Relaxation rate of a facilitated spin chain with additive rates

In equilibrium the sites of an infinite chain independently hold 0 or 1, with probabilities 2/3 and 1/3. Site i is redrawn at a rate equal to the number of the sets {i − 1}, {i − 2, i + 1} and {i + 1, i + 2} that hold only 1's. Bound the generator's gap Δ.

All bounds are rounded outwards (lower ones down, upper ones up). The percentage width comes from the printed bounds.

Minus the generator is H = Σhᵢ, where hᵢ = g(1 − average over site i), and the rate g depends on the context, which is written with a dot for that site. A site with 11 on its right is always mobile, so that string can spread to free any site, and only constants are invariant.

On 2 free sites (in parentheses) between fixed ones, the slowest blocks of H are
00(00,01,10,11)11 (and 2 more with this spectrum): [[1,−1,0,0], [−2,3,0,−1], [0,0,2,−2], [0,−2,−4,6]]/3, characteristic polynomial x(9x³ − 36x² + 35x − 6), eigenvalues 0, 0.217, 1.18, 2.61
00(01,10,11)10 (and 2 more with this spectrum): [[1,0,−1], [0,1,−1], [−2,−2,4]]/3, eigenvalues 0, 1/3, 5/3
00(10,11)00 (and 1 more with this spectrum): [[1,−1], [−2,2]]/3, eigenvalues 0, 1
01(00,01,10,11)00 (and 1 more with this spectrum): [[1,0,−1,0], [0,1,0,−1], [−2,0,3,−1], [0,−2,−2,4]]/3, characteristic polynomial x(x − 1)(3x² − 6x + 1), eigenvalues 0, (3 − √6)/3, 1, (3 + √6)/3
10(00,01,10,11)11: [[1,−1,0,0], [−2,4,0,−2], [0,0,2,−2], [0,−4,−4,8]]/3, characteristic polynomial x(9x³ − 45x² + 52x − 12), eigenvalues 0, 0.308, 1.26, 3.43
10(01,10,11)10: [[2,0,−2], [0,1,−1], [−4,−2,6]]/3, characteristic polynomial x(9x² − 27x + 10), eigenvalues 0, (9 − √41)/6, (9 + √41)/6

On 3 free sites, the slowest blocks of H are
00(000,001,010,011,100,101,110,111)11: [[1,−1,0,0,0,0,0,0], [−2,3,0,−1,0,0,0,0], [0,0,2,−2,0,0,0,0], [0,−2,−4,7,0,0,0,−1], [0,0,0,0,3,−2,−1,0], [0,0,0,0,−4,6,0,−2], [0,0,0,0,−2,0,5,−3], [0,0,0,−2,0,−4,−6,12]]/3, characteristic polynomial x(243x⁷ − 3159x⁶ + 15444x⁵ − 36324x⁴ + 42921x³ − 23705x² + 4712x − 228), eigenvalues 0, 0.0702, 0.260, 1.18, 1.34, …
00(010,011,100,101,110,111)00 (and 1 more with this spectrum): [[1,−1,0,0,0,0], [−2,3,0,0,0,−1], [0,0,1,0,−1,0], [0,0,0,1,0,−1], [0,0,−2,0,3,−1], [0,−2,0,−2,−2,6]]/3, characteristic polynomial x(x − 1)(9x² − 12x + 1)(9x² − 24x + 5), eigenvalues 0, (2 − √3)/3, (4 − √11)/3, 1, (2 + √3)/3, …

Upper bounds. A test function Σₓe^(ikx)uₓ gives Δ ≤ f/S, its Dirichlet form over its variance, per site. Below, [w] is 1 where the string w occurs and 0 elsewhere. For u = [000000] at k = 0, f sums probability × rate × |change|² over one direction of each move that contributes: 00000(1→0)11 32/6561 × 2/3 × 1; 1(1→0)00000 32/2187 × 2/3 × 1. S is the Fourier sum of the covariances at all distances, and both come from unrounded values. The best few distinct bounds from each length of string, with k the best multiple of π/2 or π/3 for each u:
u | mean | covariance at distance 0, 1, … | k | S | f | Δ ≤
[0] | 2/3 | 2/9 | 0 | 2/9 | 10/81 | 5/9
[00] | 4/9 | 20/81, 8/81 | 0 | 4/9 | 20/243 | 5/27
[01] | 2/9 | 14/81, −4/81 | 0 | 2/27 | 10/243 | 5/9
[000] | 8/27 | 152/729, 80/729, 32/729 | 0 | 376/729 | 32/729 | 4/47
[001] | 4/27 | 92/729, −16/729, −16/729 | π/2 | 124/729 | 44/729 | 11/31
[0000] | 16/81 | 1040/6561, 608/6561, 320/6561, 128/6561 | 0 | 3152/6561 | 64/2187 | 12/197
[00000] | 32/243 | 0.114, 0.0704, 0.0412, 0.0217, … | 0 | 7840/19683 | 128/6561 | 12/245
[000000] | 64/729 | 0.0801, 0.0508, 0.0313, 0.0183, … | 0 | 0.308 | 256/19683 | 0.0423
Optimizing u on 2, 3, 7, 9 sites (2, 4, 64, 256 parameters, 0.3 s) gives Δ ≤ 0.149, 0.0700, 0.0262, 0.0209 at k = 0.

Lower bounds. Let εₘ be the least nonzero level of m consecutive terms with the worst fixed boundary. Terms more than 2 apart commute, so their products are ≥ 0, and ‖h‖ ≤ 3. Squaring the block and adding its translates, as Knabe did, then gives Δ ≥ (mεₘ − 2² × 3)/(m − 2), which no length below makes positive. More flexibly, a semidefinite program makes Σᵢⱼhᵢhⱼ/(m − |i − j|) − γΣhᵢ/m + Y⊗1 − 1⊗Y ≥ 0 on the block, where Y acts on the excited states of m − 1 terms, within each class of strings that they connect. Over all translates Y cancels and only distant products are missing, so H² ≥ γH and Δ ≥ γ.
m | largest matrix | εₘ ≥ | that boundary | unknowns in Y | γ | seconds
3 | 8 | 0.0702 | 00…11 | 74 | fails (≈ −0.45) | 0.04
4 | 16 | 0.0356 | 00…11 | 382 | fails (≈ −0.050) | 0.09
5 | 32 | 0.0226 | 00…11 | 1774 | fails (≈ −0.00070) | 2
6 | 64 | 0.0162 | 00…11 | 7630 | 0.00275 | 76
7 | 128 | 0.0126 | 00…11 | – | not run | 0.2
8 | 256 | 0.0104 | 00…11 | – | not run | 0.6

What mattered at m = 6. Each version of that inequality is limited by a worst block state (uncertified), whose products at distance 0, 1, … add up to about the best γ, in units of its energy. With Y = 0 it has 12, 13, 23, 38, 5, 9% of its energy on successive terms, whereas Y forces equal shares.
version | % of its energy in the leading contexts | products by distance | γ
Y = 0 | 00·11: 78, 11·11: 6, 01·11: 5, 11·00: 3, the rest: 8 | 1.187, −0.483, −1.163, 0.093, 0.002, 0.0002 | none
no products beyond distance 2 | 11·00: 39, 00·11: 31, 01·00: 21, 01·10: 4, the rest: 5 | 1.032, −0.505, −0.694 | none
full | 00·11: 76, 11·00: 13, 11·01: 3, 01·00: 2, the rest: 6 | 1.0591, −0.5871, −0.5392, 0.0677, 0.0020, 0.0002 | 0.00275

So 0.00275 ≤ Δ ≤ 0.0209, a width of 87% of the upper bound.